Bounds from closed walks for the Hubbard model on a chain with four-rings and five sites per cell at n = 1

Spin-½ electrons move on an infinite one-dimensional lattice with sites A, B, C, D and E in each cell. Each cell's bonds, with the far end's cell offset in brackets, are of four types:
  α: A–B, A–E
  β: B–C, C–E
  γ: C–D
  δ: A–B(1), E–A(1)
Coordination numbers are 4 for A, 3 for B, C and E, and 1 for D.

  H = −Σ_bonds t T_ij + Σ_sites U d_i,

with T_ij = Σ_σ (c†_iσ c_jσ + h.c.), n_i = n_i↑ + n_i↓ and d_i = n_i↑ n_i↓. Here t = 1 and U = 6. There is n = 1 electron per site, and e is the ground-state energy per site. What do closed walks prove about e and ⟨d⟩?

Bounds are rounded outwards (lower ones down, upper ones up). Gaps come from the printed bounds, as does the percentage after “at least”, which is rounded down.

The Langer–Mattis bound. The lattice is bipartite, with A and C on one side and B, D and E on the other, so averaging over particle–hole conjugation makes every ⟨n_iσ⟩ = ½. Then b_iσ = (2n_i,−σ − 1)c_iσ has {b, b†} = 1 and ⟨{c, b†}⟩ = 0, so c and b obey Pauli's principle as two orbitals would. Since d = (c†b + b†c)/4 + n_σ/2, H is quadratic in them apart from U/4 per site, and a level ε of the hopping matrix gives the block [[ε, 0.75], [0.75, 0]] for each spin. Filling the negative levels gives
  e ≥ 1.5 − avg √(ε² + 2.25),
where avg is the mean over that matrix's spectrum. The Fermi sea in a staggered magnetic field ±Δ has ⟨d_i⟩ = ¼ − m_i², m_i being its staggered shift of ⟨n_i↑⟩. With |U|m² ≥ 2Δm − Δ²/|U|,
  e ≤ 1.5 + Δ²/6 − avg √(ε² + Δ²).

At wave number k the levels solve ε⁵ − (7 + 4 cos k)ε³ + (6 + 4 cos k − 2 cos 2k)ε = 0. Let w count the walks of j steps to each site. Then Σw², averaged over the start, is M_2j = avg ε^2j.
  From A, by j:
    1: 1 on E(−1), B, E, B(1). Σw² = 4.
    2: 4 on A; 2 on A(−1), C, A(1); 1 on C(−1), C(1). Σw² = 30.
    3: 8 on B, E; 7 on E(−1), B(1); 3 on B(−1), E(1); 2 on E(−2), D, B(2); 1 on D(−1), D(1). Σw² = 258.
    4: 30 on A; 20 on A(−1), A(1); 18 on C; 11 on C(−1), C(1); 5 on A(−2), A(2); 2 on C(−2), C(2). Σw² = 2324.
    5: 68 on B, E; 61 on E(−1), B(1); 36 on B(−1), E(1); 27 on E(−2), B(2); 18 on D; 11 on D(−1), D(1); 7 on B(−2), E(2); 5 on E(−3), B(3); 2 on D(−2), D(2). Σw² = 21462.
  From B (and likewise E), by j:
    1: 1 on A(−1), A, C. Σw² = 3.
    2: 3 on B; 2 on E(−1), E; 1 on E(−2), B(−1), D, B(1). Σw² = 21.
    3: 8 on A; 7 on A(−1); 6 on C; 3 on C(−1), A(1); 2 on A(−2); 1 on C(−2), C(1). Σw² = 173.
    4: 21 on B; 18 on E(−1); 17 on E; 12 on B(−1), B(1); 10 on E(−2); 6 on D; 4 on E(1); 3 on B(−2), D(−1), B(2); 2 on E(−3); 1 on D(−2), D(1). Σw² = 1527.
    5: 68 on A; 61 on A(−1); 44 on C; 36 on A(1); 33 on C(−1); 27 on A(−2); 17 on C(1); 14 on C(−2); 7 on A(2); 5 on A(−3); 3 on C(2); 2 on C(−3). Σw² = 13967.
  From C, by j:
    1: 1 on B, D, E. Σw² = 3.
    2: 3 on C; 2 on A; 1 on A(−1), A(1). Σw² = 15.
    3: 6 on B, E; 3 on E(−1), D, B(1); 1 on E(−2), B(−1), E(1), B(2). Σw² = 103.
    4: 18 on A; 15 on C; 11 on A(−1), A(1); 4 on C(−1), C(1); 2 on A(−2), A(2); 1 on C(−2), C(2). Σw² = 833.
    5: 44 on B, E; 33 on E(−1), B(1); 17 on B(−1), E(1); 15 on D; 14 on E(−2), B(2); 4 on D(−1), D(1); 3 on B(−2), E(2); 2 on E(−3), B(3); 1 on D(−2), D(2). Σw² = 7305.
  From D, by j:
    1: 1 on C. Σw² = 1.
    2: 1 on B, D, E. Σw² = 3.
    3: 3 on C; 2 on A; 1 on A(−1), A(1). Σw² = 15.
    4: 6 on B, E; 3 on E(−1), D, B(1); 1 on E(−2), B(−1), E(1), B(2). Σw² = 103.
    5: 18 on A; 15 on C; 11 on A(−1), A(1); 4 on C(−1), C(1); 2 on A(−2), A(2); 1 on C(−2), C(2). Σw² = 833.
    6: 44 on B, E; 33 on E(−1), B(1); 17 on B(−1), E(1); 15 on D; 14 on E(−2), B(2); 4 on D(−1), D(1); 3 on B(−2), E(2); 2 on E(−3), B(3); 1 on D(−2), D(2). Σw² = 7305.
Carried on to j = 6, this gives M_2 = (4 + 2 × 3 + 3 + 1)/5 = 2.8, M_4 = (30 + 2 × 21 + 15 + 3)/5 = 18, M_6 = (258 + 2 × 173 + 103 + 15)/5 = 144.4, M_8 = (2324 + 2 × 1527 + 833 + 103)/5 = 1262.8, M_10 = 11506.8 and M_12 = 107319.6.

In x = ε², the square root has negative even derivatives and positive odd ones. So Gauss's quadrature overestimates its mean, and Radau's, with an extra node at x = 0, underestimates it.
  One Gauss node, at M_2: e ≥ 1.5 − √(2.8 + 2.25) ≥ −0.7473.
  One Radau node, at M_4/M_2 = 45/7 with weight M_2²/M_4 = 98/225, and Δ = 2.6: 1.5 + 169/150 − (127/225) × 2.6 − (98/225)√(45/7 + 6.76) gives e ≤ −0.4226.
More nodes are zeros of the orthogonal polynomials P_(j+1) = εP_j − a_j P_(j−1), with a_j = 2.8, 127/35, 2510/889, 76804/31877, ≈2.3005, ≈2.8764. Numbers marked ≈ are rounded from exact fractions, which the later steps use. An equation with ≈ has rounded coefficients, and the nodes solve the exact one. Each sum is of weight × square root, and its bound is certified from unrounded values.
  Gauss, to M_6: 127x² − 1175x + 1004 = 0 at 0.952536 and 8.299432; 0.748538 × 1.789563 + 0.251462 × 3.247989 ≈ 2.156302, so e ≥ −0.6564.
  Radau, to M_8, Δ = 2.6: 251x² − 2927x + 5872 = 0 at 2.57455 and 9.08681; 0.37371 × 2.60000 + 0.44393 × 3.05525 + 0.18236 × 3.98081 ≈ 3.05390, so e ≤ −0.4272.
  Gauss, to M_10: 10972x³ − 153189x² + 490209x − 199540 = 0 at 0.47522, 4.05946 and 9.42713; 0.57678 × 1.65082 + 0.27271 × 2.51186 + 0.15051 × 3.41718 ≈ 2.15149, so e ≥ −0.6515.
  Radau, to M_12, Δ = 2.6: x³ − 16.838x² + 78.22x − 85.477 ≈ 0 at 1.57936, 5.60787 and 9.65093; 0.29419 × 2.60000 + 0.41439 × 2.88780 + 0.16496 × 3.51680 + 0.12646 × 4.05104 ≈ 3.05400, so e ≤ −0.4273.
Walks of 16 steps give −0.6511 ≤ e ≤ −0.4273, and of 24 or 32 steps give −0.6510 ≤ e ≤ −0.4273, in <0.1 s. By Radau's rule the lower formula is at most −0.6509.

Anderson's bound instead spreads one cell of H − μN over equivalent terms of an operator h on the sites A0 B0 C0 D0 E0 A1, numbered from 1, and takes its lowest level over all particle numbers. Sites are named by position, so B1 is site B of cell 1. The best weights, at μ = 3, round to
  h = −0.25 T_12 − 1.75 T_15 − 0.49 T_23 − 1.51 T_35 − T_34 − 2 T_56 + 2.63 d_1 + 3.37 d_6 − 0.33 d_2 + 12.33 d_5 + 6 d_3 + 6 d_4 − 1.32 n_1 − 1.68 n_6 + 0.16 n_2 − 6.16 n_5 − 3 n_3 − 3 n_4.
With 0, 1, 2, … electrons the lowest levels are about 0.00, −7.79, −12.39, −15.47, −17.65, −18.638, −18.640, −18.648, −17.67, −15.48, −12.40, −7.80, 0.00. The proved minimum gives e ≥ [−18.6480 + 3 × 5]/5 = −0.7296. A separate certificate, not shown, has less rounded coefficients, and its own minimum over all particle numbers gives −0.7280.
Below, U varies, and the best bounds' gap is relative to |upper bound|.
U | Langer–Mattis | cluster | upper bound | gap
1.5 | −1.0778 | −1.3486 | −0.9865 | 9.3%
3 | −0.8930 | −1.0844 | −0.7141 | 25%
6 | −0.6510 | −0.7280 | −0.4273 | 52%
12 | −0.4071 | −0.4038 | −0.2277 | 77%
24 | −0.2240 | −0.2062 | −0.1159 | 78%
The cluster is better at U = 12 and 24. At large U the two formulas tend to −5.6/|U| and −2.8/|U|.

At U = 6, a matrix-product state of bond dimension 100 improves the upper bound to −0.4994, so at least 32% of the gap between the two 32-step bounds lies on the upper side. Thus −0.6510 ≤ e ≤ −0.4994. The lower bound comes from walks of 32 steps, by a separate certificate that is not shown. Since e is concave in U with slope ⟨d⟩, the chord to U = 24 gives ⟨d⟩ ≥ (−0.2062 + 0.4994)/18 ≥ 0.016, and that to U = 1.5 gives ⟨d⟩ ≤ (−0.4994 + 1.0778)/4.5 ≤ 0.129. Uncertified, the lower formula's slope is 0.061, and the best trial state has 0.064.